Ground-state bootstrap of two capacitively coupled Josephson junctions

Superconducting islands 1 and 2 and the ground, 0, are joined by the junctions 1–0 and 1–2. A junction of the default area, 1, has capacitance C and Josephson energy 4, in units of e²/2C. A further capacitance 2C joins each of 1–0 and 2–0. H = 4nᵀc⁻¹n + V, where c is the capacitance matrix in units of C, nⱼ = −i ∂/∂φⱼ counts Cooper pairs, with no cut-off, and
  V = −4 cos φ₁ − 4 cos(φ₁ − φ₂).
Bound the ground energy E₀ on both sides.

Bounds, including derived ones, are rounded outwards (lower ones down, upper ones up). Gaps and growth factors come from the printed numbers.

Here c = [4, −1; −1, 3], so the charging energy is (12n₁² + 8n₁n₂ + 16n₂²)/11. The ground state is invariant under (φ₁, φ₂) → (−φ₁, −φ₂). For an angle θ, write i[H, θ] = 2κm with [θ, m] = i, and V′ = i[m, V]. The stationarity of m sin tθ is the recursion 2κt⟨m cos tθ m⟩ = ⟨V′ sin tθ⟩ − ½κt³⟨cos tθ⟩. For instance, at t = 1:
  θ = φ₁: κ = 12/11, m = (3n₁ + n₂)/3, V′ = (12 sin φ₁ + 8 sin(φ₁ − φ₂))/3
    ⟨m cos θ m⟩ = (33 − 9⟨cos φ₁⟩ + 22⟨cos φ₂⟩ − 33⟨cos 2φ₁⟩ − 22⟨cos(2φ₁ − φ₂)⟩)/36
  θ = φ₁ − φ₂: κ = 20/11, m = 0.4n₁ − 0.6n₂, V′ = 1.6 sin φ₁ + 4 sin(φ₁ − φ₂)
    ⟨m cos θ m⟩ = 0.55 + 0.22⟨cos φ₂⟩ − 0.25⟨cos(φ₁ − φ₂)⟩ − 0.22⟨cos(2φ₁ − φ₂)⟩ − 0.55⟨cos(2φ₁ − 2φ₂)⟩

For a real periodic F, H is the local energy ε = (H exp F)/exp F plus a positive form in the operators ∂ⱼ − ∂ⱼF. Take
  F = cos φ₁ + 0.8 cos(φ₁ − φ₂)
  ∂₁F = −sin φ₁ − 0.8 sin(φ₁ − φ₂)
  ∂₂F = 0.8 sin(φ₁ − φ₂)
  ε = (−62 − 160 cos φ₁ − 32 cos φ₂ + 30 cos 2φ₁ − 140 cos(φ₁ − φ₂) + 32 cos(2φ₁ − φ₂) + 32 cos(2φ₁ − 2φ₂))/55
A sum of squares proves ε ≥ −5.61, so E₀ ≥ −5.61. With more harmonics,
  F = 1.44 cos φ₁ + 0.29 cos φ₂ − 0.08 cos 2φ₁ + 0.97 cos(φ₁ − φ₂) − 0.02 cos(2φ₁ − φ₂) − 0.05 cos(2φ₁ − 2φ₂)
  ε = (−113933 − 133938 cos φ₁ − 33272 cos φ₂ + 43240 cos 2φ₁ + 14560 cos(φ₁ + φ₂) − 118772 cos(φ₁ − φ₂) + 2724 cos 2φ₂ − 13824 cos 3φ₁ − 928 cos(2φ₁ + φ₂) + 53740 cos(2φ₁ − φ₂) + 22638 cos(φ₁ − 2φ₂) + 768 cos 4φ₁ − 9088 cos(3φ₁ − φ₂) + 26813 cos(2φ₁ − 2φ₂) + 320 cos(4φ₁ − φ₂) − 8476 cos(3φ₁ − 2φ₂) − 1740 cos(2φ₁ − 3φ₂) + 688 cos(4φ₁ − 2φ₂) − 9700 cos(3φ₁ − 3φ₂) + 280 cos(4φ₁ − 3φ₂) + 500 cos(4φ₁ − 4φ₂))/55000
Now ε ≥ −5.06, so E₀ ≥ −5.06.

At level L, an operator O combines products of up to L of V's exponentials, and of up to L − 1 with one nⱼ. Every state has ⟨O†O⟩ ≥ 0, and the ground state is stationary and has ⟨O†[H, O]⟩ ≥ 0 too. The least and greatest ⟨H⟩ that they allow bound E₀, by exactly checked semidefinite duals. The gap is from the lower bound to the best trial energy, relative to the zero-point energy, E₀ − min V ≈ 3.08.

L | operators | lower, from ⟨O†O⟩ alone | lower | upper | gap | seconds
1 | 7 | −5.23 | −5.17 | none | 0.081 | 0.06
2 | 23 | −4.942 | −4.9256 | −4.12 | 0.0021 | 0.2
3 | 51 | −4.9236 | −4.91937 | −4.857 | 7.7×10⁻⁵ | 2
4 | 91 | −4.9206 | −4.919151 | −4.896 | 5.5×10⁻⁶ | 12

Trial states give E₀ ≤ −4.49 (a product state) and E₀ ≤ −4.919134 (all |nⱼ| ≤ 15). With constraints left out at level 2:

restriction | lower | distance from the best trial energy grows by
no exponential multiplies an nⱼ | −4.977 | ×8.9
only multiples of one term's angle | −4.9265 | ×1.1
⟨O†[H, O]⟩ ≥ 0 only at level 1, stationarity kept | −4.941 | ×3.4
no new operator uses φ₁ | −5.012 | ×14
no new operator uses φ₁ − φ₂ | −5.06 | ×22

The constraints bound other means too. The last two columns are uncertified.

mean of | certified at level 2, with ⟨H⟩ ≤ the trial energy | an optimum of ⟨O†O⟩ ≥ 0 at level 1 | product state
cos φ₁ | [0.8197, 0.8245] | 0.82 | 0.86
cos(φ₁ − φ₂) | [0.7613, 0.7707] | 0.77 | 0.66
n₁² | [0.866, 0.882] | 0.71 | 0.83
n₁n₂ | [−0.352, −0.335] | −0.26 | 0 within 10⁻⁴
n₂² | [0.491, 0.519] | 0.40 | 0.47

O = −sin φ₁ + 0.6 sin(φ₁ − φ₂) has zero mean, ⟨O[H, O]⟩ ≤ 0.689 and ⟨O²⟩ ≥ 0.288, so E₁ − E₀ ≤ 2.393 (diagonalization gives 2.034). The harmonic approximation min V + ½Σω, with min V ≈ −8 and ω ≈ 2.27, 4.26, gives −4.735, which is provably too high.